One qubit and two modes with transverse coupling

With Pauli matrices X, Y, Z and untruncated oscillators a and b, in units of a's quantum,
H = 1.5Z + a†a + 2b†b + 0.5X(a + a†) + 0.5X(b + b†).
Bound the ground energy E from below, by sums of squares and by constraints on the ground state's moments.

Bounds are rounded outwards (lower ones down, upper ones up). Gaps and percentages come from the printed numbers, unless stated otherwise.

H is real and commutes with Z(−1)^(a†a + b†b). A Ritz state with up to 6 quanta gives E ≤ −1.61963745, which is S ≈ 0.120 below the uncoupled level at −1.500. Dropping the squares A†A with A = 0.5X + a and 2A†A with A = 0.25X + b leaves −0.375 + 1.5Z, so E ≥ −1.8750, a gap of 2.1 S.

Any other squares A†A may be dropped too, if what remains acts on the qubit alone. Letting A combine a, a†, b, b† and qubit operators of the same symmetry gives −1.6248, closing 98% of that gap. Further terms in A, the best pair first:
Za and Za†: −1.6210, 99% closed (in their place, the pair with Zb would reach about −1.6221).
Zb and Zb†: −1.61991, 99.9% closed.

Pruned and rounded, such a certificate is H = R + Σ Qᵢⱼvᵢ†vⱼ, with Q positive semidefinite and given by its lower triangle:
v = (X, iY, a, a†, b, b†),
Q = [0.843; −0.75, 0.703; 0.319, −0.181, 0.949; 0.181, −0.181, 0, 0.051; 0.357, −0.14, −0.038, −0.013, 1.97; 0.143, −0.14, 0.013, 0.038, 0, 0.03].
Expanding reproduces H's terms with oscillators, here up to adjoints:
Xa: 0.319 + 0.181 = 0.5
Xb: 0.357 + 0.143 = 0.5
a†a: 0.949 + 0.051 = 1
b†b: 1.97 + 0.03 = 2
iYa: 0.181 − 0.181 = 0
iYb: 0.14 − 0.14 = 0
ab: 0.013 − 0.013 = 0
b†a: −0.038 + 0.038 = 0
What remains is R = −1.627, so E ≥ −1.627. This short version closes 97% of the first gap.

Allowing every A that is linear in the oscillators is the same as minimizing ⟨H⟩ over moments of degree 2 with all ⟨A†A⟩ ≥ 0, and gives −1.61991. An eigenstate also has ⟨[H, O]⟩ = 0, which that optimum violates. Of the most violated cases, these four gain most, with shares from unrounded bounds:
[H, Xa] = −0.5 − Xa + 3iYa has the mean 0.0021. Imposed alone, it closes under 1% of what is left.
[H, iYa] = −0.5Z + 3Xa − iYa − Za² − Za†a − Zab − Zb†a has the mean 0.0021. Imposed alone, it closes under 1% of what is left.
[H, Xb] = −0.5 − 2Xb + 3iYb has the mean 0.0014. Imposed alone, it closes under 1% of what is left.
[H, iYb] = −0.5Z + 3Xb − 2iYb − Zab − Za†b − Zb² − Zb†b has the mean 0.0014. Imposed alone, it closes under 1% of what is left.
A ground state has ⟨O†[H, O]⟩ ≥ 0 as well, since O cannot lower its energy. The cases that limit the fourth moments are
O = a²: ⟨Xa†²a + 2a†²a²⟩ ≤ 0.
O = ab: ⟨0.5(Xa†b†a + Xa†b†b) + 3a†b†ab⟩ ≤ 0.
O = b²: ⟨Xb†²b + 4b†²b²⟩ ≤ 0.

In the table O runs over the products whose commutator fits the degree, and ⟨Oᵢ†[H, Oⱼ]⟩ is a positive matrix.
constraints | moments | lower bound | gap/S | time
degree 2: squares | 17 | −1.61991 | 0.0023 | 8 ms
and [H, O] | 17 | −1.61979 | 0.0013 | 10 ms
and O†[H, O] | 17 | −1.61979 | 0.0013 | 20 ms
degree 4: squares alone | 75 | −1.61991 | 0.0023 | 20 ms
and O†[H, O] for O = a², ab, b² | 75 | −1.61963804 | 4.9e-6 | 30 ms
and [H, O] | 75 | −1.61963773 | 2.3e-6 | 30 ms
and O†[H, O] | 75 | −1.61963747* | 1.7e-7 | 50 ms
*Proved, but the solver was too inaccurate to tell whether these constraints give more.
Squares of degree 4 alone gain nothing, as their quartic terms cannot cancel. The solver's residuals are bounded with the ground state's ‖aᵏψ‖ ≤ 0.5ᵏ and ‖bᵏψ‖ ≤ 0.25ᵏ, which follow from taking those powers for O. Maximizing ⟨H⟩ under the last row's constraints gives E ≤ −1.6196374 with no trial state.

With ⟨H⟩ held below the Ritz bound, the sixth row encloses these moments of the equal mixture of ground states:
moment | first row's optimum (uncertified) | proved
⟨Z⟩ | −0.943 | [−0.9435, −0.9434]
⟨Xa⟩ | −0.146 | [−0.1453, −0.1452]
⟨Xb⟩ | −0.110 | [−0.1098, −0.1097]
⟨a²⟩ | 0.073 | [0.0726, 0.0727]
⟨a†a⟩ | 0.025 | [0.0244, 0.0245]
⟨b†b⟩ | 0.013 | [0.0129, 0.0130]